Borromean windows of AABC and its parts, in hollow wells

Particles move in the three-dimensional continuum at zero total momentum, with H = Σkᵢpᵢ² + gΣxᵢⱼ v(rᵢⱼ), p = −i∇ and v(r) = −r exp(−r). Here k = ħ²/2m is 1/5 for A, 1/10 for B and 1 for C, and x is 0 for AA, 1 for AB, 4 for AC and 0 for BC. Like particles are bosons. For AAB, AAC, ABC and AABC, numbered as written, bound the critical g above which H has negative spectrum. Which can be bound while none of their parts is?

Bounds are rounded outwards (lower ones down, upper ones up), which can only narrow a proved window. The table's ratios come from the printed bounds, and are also rounded outwards.

Counting nodes at zero energy shows that p² + gv first binds at g₀ ∈ [0.67668, 0.67669]. So a pair binds at g₀(kᵢ + kⱼ)/x, which is in [0.2030, 0.2031] for AB and [0.2030, 0.2031] for AC.
If the kinetic energy T is at least Σaᵢⱼpᵢⱼ², with each pᵢⱼ conjugate to rᵢⱼ, then H ≥ 0 for g ≤ g₀ min(a/x). The naive shares (kᵢ + kⱼ)/(number of bodies − 1) drop each pair's overall motion, and Hall and Post's (kᵢ + kⱼ)(mᵢ + mⱼ)/Σm do not. Better still, take a simplex with squared edges Dᵢⱼ, put (Dⱼₗ − Dᵢₗ)/2Dᵢⱼ of each spectator's pₗ into pᵢⱼ, match T whenever pᵢ = −pⱼ and the rest vanish, and tune D until a is nearly proportional to x. Shares and their equations are exact rationals, used unrounded, and decimals of a/x are rounded down. In the other direction, a trial state has negative energy above g = ⟨T⟩/⟨−Σxv⟩.

AAB. For AB, the naive a/x = 3/20 gives 0.1015, and Hall and Post's 9/40 gives 0.1522. Edges D₁₂ = 43 and D₁₃ = 26 give p₁₂ = (p₁ − p₂)/2 and p₁₃ = (p₁ − p₃)/2 − (17/52)p₂. Matching needs
a₁₂ + 1.3676 a₁₃ ≈ 0.4
(1/4) a₁₂ + 1.0300 a₁₃ ≈ 0.3
so T ≈ 0.002472 p₁₂² + 0.2907 (p₁₃² + p₂₃²). Now a/x ≥ 0.2906, and nothing binds up to 0.1966. A Gaussian with ⟨r²⟩ ≈ (53.8, 32.5) has ⟨T⟩ ≤ 0.04040 and ⟨Σxv⟩ ≤ −0.1390, so its energy is negative from g = 0.2907.

AAC. For AC, the naive a/x = 3/20 gives 0.1015, and Hall and Post's 0.1636 gives 0.1107. Edges D₁₂ = 24 and D₁₃ = 26 give p₁₂ = (p₁ − p₂)/2 and p₁₃ = (p₁ − p₃)/2 + (1/26)p₂. Matching needs
a₁₂ + 0.4260 a₁₃ ≈ 0.4
(1/4) a₁₂ + 1.2899 a₁₃ ≈ 1.2
so T = 0.004 p₁₂² + 0.9295 (p₁₃² + p₂₃²). Now a/x ≥ 0.2323, and nothing binds up to 0.1571. A Gaussian with ⟨r²⟩ ≈ (30.1, 32.5) has ⟨T⟩ ≤ 0.1292 and ⟨Σxv⟩ ≤ −0.5562, so its energy is negative from g = 0.2323.

ABC. For AB and AC, the naive a/x = (3/20, 3/20) gives 0.1015, and Hall and Post's (9/32, 0.1125) gives only 0.0761. Edges D₁₂ = 16, D₁₃ = 64 and D₂₃ = 69 give p₁₂ = (p₁ − p₂)/2 + (5/32)p₃, p₁₃ = (p₁ − p₃)/2 + (53/128)p₂ and p₂₃ = (p₂ − p₃)/2 + (8/23)p₁. Matching needs
a₁₂ + 0.0074 a₁₃ + 0.0232 a₂₃ ≈ 0.3
0.1182 a₁₂ + a₁₃ + 0.7188 a₂₃ ≈ 1.2
0.4307 a₁₂ + 0.8355 a₁₃ + a₂₃ ≈ 1.1
so T ≈ 0.2914 p₁₂² + 1.164 p₁₃² + 0.001687 p₂₃². Now a/x ≥ (0.2913, 0.2910), and nothing binds up to 0.1969. A Gaussian with ⟨r²⟩ ≈ (27.9, 34.1, 53.0) has ⟨T⟩ ≤ 0.1015 and ⟨Σxv⟩ ≤ −0.3457, so its energy is negative from g = 0.2937.

AABC. For AB and AC, the naive a/x = (1/10, 1/10) gives 0.0676, and Hall and Post's (3/14, 3/35) gives only 0.0580. Edges D₁₂ = 48, D₁₃ = 38, D₁₄ = 64 and D₃₄ = 71 give p₁₂ = (p₁ − p₂)/2, p₁₃ = (p₁ − p₃)/2 − (5/38)p₂ + (7/76)p₄, p₁₄ = (p₁ − p₄)/2 + (1/8)p₂ + (33/128)p₃ and p₃₄ = (p₃ − p₄)/2 + (13/71)(p₁ + p₂). Matching needs
a₁₂ + 0.7978 a₁₃ + (9/32) a₁₄ ≈ 0.4
(1/4) a₁₂ + 1.1357 a₁₃ + 0.0763 a₁₄ + 0.1004 a₃₄ ≈ 0.3
(1/4) a₁₂ + 0.2164 a₁₃ + (89/64) a₁₄ + 0.4666 a₃₄ ≈ 1.2
0.7012 a₁₃ + 1.1486 a₁₄ + a₃₄ ≈ 1.1
so T ≈ 0.0002902 p₁₂² + 0.2083 (p₁₃² + p₂₃²) + 0.8304 (p₁₄² + p₂₄²) + 0.0002106 p₃₄². Now a/x ≥ (0.2082, 0.2075), and nothing binds up to 0.1404. A Gaussian with ⟨r²⟩ ≈ (28.6, 25.1, 35.7, 42.4) has ⟨T⟩ ≤ 0.1423 and ⟨Σxv⟩ ≤ −0.6830, so its energy is negative from g = 0.2084.

Sums of correlated Gaussians (their number and time in brackets) give upper bounds. A cluster also has negative spectrum once any part of it does, which gives the better upper bound 0.2031 for ABC (from AB). The last column is the critical g relative to the g at which one of the cluster's pairs first binds, so it is at most 1.
cluster | critical g ≥ | ≤, small basis | ≤, large basis | ratio
AAB | 0.1966 | 0.2037 (8, 0.1 s) | 0.2031 (32, 1.0 s) | [0.967, 1.000]
AAC | 0.1571 | 0.1835 (8, 0.1 s) | 0.1830 (32, 1.3 s) | [0.773, 0.902]
ABC | 0.1969 | 0.2054 (8, 0.1 s) | 0.2032 (32, 0.9 s) | [0.969, 1.000]
AABC | 0.1404 | 0.1714 (10, 0.2 s) | 0.1703 (48, 5.8 s) | [0.691, 0.839]
For AAB no window below the pair's 0.2030 is proved. AAC is bound with no bound part for 0.1830 < g ≤ 0.2030. For ABC no window below the pair's 0.2030 is proved. AABC has negative spectrum before any pair does, but AAC is only excluded up to 0.1571, so which of them binds first is undecided.